Error bounds on the spin population of Al in quartet AlP⁺

AlP⁺ has a bond of 2.50 Å, with z pointing from Al to P. Ĥ is the Coulomb Hamiltonian of 7 electrons (20 more are frozen) in 8 orbitals: 7σ² 8σ² 9σ¹ 3π² of Hartree–Fock (ROHF) in cc-pVTZ, and the 3 virtual combinations closest to the STO-3G space. Its rounded integrals define a finite-basis problem, not the continuum one. Energies are in mEh, with totals counted from E(ROHF) = −582.387 Eh. The spin-averaged Fock levels are 7σ −949 (91% on P), 8σ −633 (82% on Al), 9σ −391 (69% on P), 3π −382 (97% on P), 4π 16 (97% on Al) and 10σ 138 (77% on Al). Percentages are uncertified weights of orbitals on atoms and, below, of vectors in excitations i → a of the ROHF determinant (only the largest are listed).

ψ is the lowest of 352 ⁴A₂ states (in C₂v), and A is the spin population of Al, n↑ − n↓ on that atom for the largest S_z. Operators are projected on these states. Atomic orbitals are the valence STO-3G functions, projected on the active orbitals and Löwdin-orthogonalized. Enclose ⟨A⟩ in ψ from the means E, a and standard deviations σ, Δ of Ĥ, A in trial states φ: configuration interaction truncated by excitation rank. A sharp floor under the second level may be used. Bounds are rounded outwards. Widths are taken from the printed bounds; other table entries, intermediate steps and diagnostics use unrounded values.

As an exception, ratios quoted in the text come from the printed numbers. Bounds on sin θ and the margin after ± are rounded up, and the worst-case cos θ down.

The one-electron matrix of n↑ has the rounded eigenvalues 0 (×4), 1 (×4). Filling the unrounded ones from either end with 5 up spins and 2 down spins gives A₋ = −1 ≤ A ≤ A₊ = 4. Shell by shell, ROHF gives 0.3126 (9σ) + 2×0.0317 (3π) ≈ 0.376. The determinant's Δ² = 0.576² is 40% 9σ → 10σ, 25% 8σ → 9σ and 18% 3π → 4π, and its σ² = 166² is 36% 8σ² → 4π², 15% 8σ → 10σ and 11% 8σ² → 10σ². The second ⁴A₂ level (83% 8σ → 9σ), rounded down, is β = 106. A verified Cholesky factorization of Ĥ − β plus a rank-one term proves that only ψ lies below it (this step needs the whole matrix, and is not timed below).

Write ψ = φ cos θ + χ sin θ, with χ ⊥ φ. Any admixture of levels above β adds to the spread of φ's energy, so (Temple, Eckart) tan θ ≤ σ/(β − E), which for CISD is 25.60/(106 + 35.3): at worst, sin θ = 0.1783 and cos θ = 0.9839. If B ⪰ 0 has mean b in φ, Cauchy–Schwarz gives ⟨B⟩ ≥ ⟨ψ|B|φ⟩²/b ≥ (b cos θ − Δ sin θ)²/b for a positive bracket (Weinhold). Here a = 0.409 and Δ = 0.6249. For B = A + 1 the bracket is 1.409×0.9839 − 0.6249×0.1783 = 1.275, so ⟨A⟩ ≥ −1 + 1.275²/1.409 ≈ 0.15. For B = 4 − A the bracket is 3.591×0.9839 − 0.6249×0.1783 = 3.422, so ⟨A⟩ ≤ 4 − 3.422²/3.591 ≈ 0.74. Without Δ, the bound a ± (A₊ − A₋) sin θ = 0.409 ± 0.892 is 3.0 times as wide.

The same steps for each trial state, with the milliseconds taken to find it, give:
φ | dimension | ms | E | σ | a | Δ | sin θ ≤ | lower | upper
ROHF | 1 | <0.1 | 0.0 | 166 | 0.376 | 0.576 | 0.844 | −0.96 | 3.42
CIS | 14 | 0.2 | −9.2 | 148 | 0.425 | 0.618 | 0.790 | −0.90 | 3.19
CISD | 83 | 0.4 | −35.3 | 25.6 | 0.409 | 0.625 | 0.179 | 0.15 | 0.74
CISDT | 220 | 2 | −35.6 | 12.2 | 0.411 | 0.628 | 0.0861 | 0.29 | 0.55
CISDTQ | 330 | 6 | −35.7 | 1.32 | 0.411 | 0.628 | 0.00931 | 0.399 | 0.423

The ROHF value, 0.3759, is first excluded by CISDTQ, and that proves that correlation in this space raises ⟨A⟩ by 0.023 to 0.048. ⟨A⟩ is positive, as CISD is the first to prove. The width at CISDTQ is 69% of 0.0350, the distance from ROHF's 0.3759 to the uncertified true 0.4109.

Diagonalization (uncertified) gives E₀ = −35.72 and ⟨A⟩ = 0.4109, and locates the slack. For some of the trial states, the table compares the bound on sin θ that an exact E₀ would allow with the true value, and then shows what the error χ is made of and how much it changes ⟨A⟩:
φ | E − E₀ | Eckart's √((E − E₀)/(β − E₀)) | true sin θ | χ | unsigned cosine of χ and (A − a)φ | linear term, sin 2θ ⟨χ, Aφ⟩ | ⟨A⟩ − a
CISD | 0.42 | 0.055 | 0.018 | 79% triples | 0.090 | 0.0020 | 0.0024
CISDT | 0.074 | 0.023 | 0.0063 | 95% quadruples | 0.040 | 0.00032 | 0.00035
CISDTQ | 0.00060 | 0.0021 | 0.00046 | 98% 5-fold excitations | 0.0035 | −2.1×10⁻⁶ | −1.8×10⁻⁶

At CISDT, the bound on sin θ is 14 times the truth: it allows for an error only 142 above E₀, while the root-mean-square excitation is 1950. For CISDT, (A − a)φ is 94% singles and χ mainly quadruples, and taking the two as parallel overstates the linear term 25-fold.

With CISDTQ's sin θ ≤ 0.00931, other observables are bounded too:
observable | range | ROHF | a | Δ | lower | upper
inverse-distance sum at Al, Σ1/r over the active electrons, with r measured from the Al nucleus (in a₀⁻¹) | [1.76, 4.16] | 2.186 | 2.1986 | 0.195 | 2.1949 | 2.2024
electron repulsion, Σ1/r_ij over pairs of the 7 active electrons (in Eh) | [5.33, 7.64] | 6.24 | 6.201 | 0.427 | 6.193 | 6.210

Varying Al–P, with new orbitals, CISDTQ gives:
Al–P | β − E | σ | sin θ ≤ | range | a | Δ | lower | upper
2.20 Å | 144 | 2.50 | 0.0174 | [−1, 4] | 0.810 | 0.790 | 0.782 | 0.839
2.50 Å | 142 | 1.32 | 0.00931 | [−1, 4] | 0.411 | 0.628 | 0.399 | 0.423
2.90 Å | 176 | 0.665 | 0.00379 | [−1, 4] | 0.1845 | 0.436 | 0.1812 | 0.1879
3.40 Å | 220 | 0.248 | 0.00113 | [−1, 4] | 0.0716 | 0.273 | 0.0710 | 0.0723
4.00 Å | 250 | 0.0635 | 0.000254 | [−1, 4] | 0.02061 | 0.146 | 0.02053 | 0.02069

So ⟨A⟩ falls at each step from 2.20 Å to 4.00 Å.